One biased qubit and two modes with transverse coupling

With Pauli matrices X, Y, Z and untruncated oscillators a and b, in units of a's quantum,
H = 0.5(X + Z) + a†a + b†b + 0.6X(a + a†) + 0.4X(b + b†).
Bound the ground energy E from below, by sums of squares and by constraints on the ground state's moments.

Bounds are rounded outwards (lower ones down, upper ones up). Gaps and percentages come from the printed numbers, unless stated otherwise.

H is real. A Ritz state with up to 10 quanta gives E ≤ −1.12213565, which is S ≈ 0.415 below the uncoupled level at −0.707. Dropping the squares A†A with A = 0.6X + a and A†A with A = 0.4X + b leaves −0.52 + 0.5(X + Z), so E ≥ −1.2272, a gap of 0.25 S.

Any other squares A†A may be dropped too, if what remains acts on the qubit alone. Letting A combine a, a†, b, b† and qubit operators of the same symmetry gives −1.1335, closing 89% of that gap. Further terms in A, the best pair first, with the runners-up in brackets:
Za and Za†: −1.1305, 92% closed (in their place, the pair with Xa would reach about −1.1311 and that with Zb −1.1323).
iYa and iYa†: −1.1245, 98% closed (in their place, the pair with Xb would reach about −1.1268 and that with Zb −1.1284).

Pruned and rounded, such a certificate is H = R + Σ Qᵢⱼvᵢ†vⱼ, with Q positive semidefinite and given by its lower triangle:
v = (X, iY, Z, b, b†, iYa, iYa†, Za, Za†),
Q = [0.244; −0.25, 0.574; −0.089, 0.177, 0.157; 0.374, −0.053, 0.031, 0.992; 0.026, −0.053, −0.031, 0, 0.008; 0.074, −0.184, −0.084, −0.021, 0.021, 0.068; −0.074, 0.184, 0.084, 0.021, −0.021, −0.067, 0.068; −0.088, 0.401, −0.095, 0.023, −0.004, −0.073, 0.073, 0.782; −0.088, 0.199, 0.095, 0.004, −0.023, −0.073, 0.073, 0.067, 0.082].
Expanding reproduces H's terms with oscillators, for example:
Xa: 0.401 + 0.199 − 0.084 + 0.084 = 0.6
Xb: 0.374 + 0.026 = 0.4
a†a: 0.068 + 0.068 + 0.782 + 0.082 = 1
b†b: 0.992 + 0.008 = 1
a: −0.184 + 0.184 − 0.095 + 0.095 = 0
iYa: 0.088 − 0.088 = 0
Za: −0.074 + 0.074 = 0
iYb: 0.053 − 0.053 = 0
Zb: 0.031 − 0.031 = 0
a²: −0.067 + 0.067 = 0
What remains is R = −1.133, so E ≥ −1.133. This short version closes 90% of the first gap.

Allowing every A that is linear in the oscillators is the same as minimizing ⟨H⟩ over moments of degree 2 with all ⟨A†A⟩ ≥ 0, and gives −1.12244. An eigenstate also has ⟨[H, O]⟩ = 0, which that optimum violates. Of the most violated cases, these four gain most, with shares from unrounded bounds:
[H, Za] = −0.6iY − iYa − Za − 1.2i(Ya² + Ya†a) − 0.8i(Yab + Yb†a) has the mean 0.0088. Imposed alone, it closes 6.1% of what is left.
[H, Zb] = −0.4iY − iYb − Zb − 1.2i(Yab + Ya†b) − 0.8i(Yb² + Yb†b) has the mean 0.0059. Imposed alone, it closes 2.8% of what is left.
[H, iYa] = −0.6Z + Xa − Za − iYa − 1.2(Za² + Za†a) − 0.8(Zab + Zb†a) has the mean 0.0089. Imposed alone, it closes 2.4% of what is left.
[H, Xa²] = −1.2a − 2Xa² + iYa² has the mean −0.0059. Imposed alone, it closes 1.8% of what is left.
A ground state has ⟨O†[H, O]⟩ ≥ 0 as well, since O cannot lower its energy. The cases that limit the fourth moments are
O = a²: ⟨1.2Xa†²a + 2a†²a²⟩ ≤ 0.
O = ab: ⟨0.4Xa†b†a + 0.6Xa†b†b + 2a†b†ab⟩ ≤ 0.
O = b²: ⟨0.8Xb†²b + 2b†²b²⟩ ≤ 0.

In the table O runs over the products whose commutator fits the degree, and ⟨Oᵢ†[H, Oⱼ]⟩ is a positive matrix.
constraints | moments | lower bound | gap/S | time
degree 2: squares | 32 | −1.12244 | 7.3e-4 | 10 ms
and [H, O] | 32 | −1.12230 | 4.0e-4 | 10 ms
and O†[H, O] | 32 | −1.12230 | 4.0e-4 | 20 ms
degree 4: squares alone | 145 | −1.12244 | 7.3e-4 | 40 ms
and O†[H, O] for O = a², ab, b² | 145 | −1.122161 | 6.1e-5 | 40 ms
and [H, O] | 145 | −1.122152 | 3.9e-5 | 60 ms
and O†[H, O] | 145 | −1.12213567* | 4.8e-8 | 80 ms
*Proved, but the solver was too inaccurate to tell whether these constraints give more.
Squares of degree 4 alone gain nothing, as their quartic terms cannot cancel. The solver's residuals are bounded with the ground state's ‖aᵏψ‖ ≤ 0.6ᵏ and ‖bᵏψ‖ ≤ 0.4ᵏ, which follow from taking those powers for O. Maximizing ⟨H⟩ under the last row's constraints gives E ≤ −1.1221356 with no trial state.

With ⟨H⟩ held below the Ritz bound, the sixth row encloses these moments of the equal mixture of ground states:
moment | first row's optimum (uncertified) | proved
⟨X⟩ | −0.890 | [−0.8922, −0.8921]
⟨Z⟩ | −0.398 | [−0.3967, −0.3966]
⟨Xa⟩ | −0.525 | [−0.5243, −0.5242]
⟨Xb⟩ | −0.350 | [−0.3496, −0.3494]
⟨a²⟩ | 0.315 | [0.3145, 0.3146]
⟨a†a⟩ | 0.298 | [0.2983, 0.2984]
⟨b†b⟩ | 0.133 | [0.1325, 0.1327]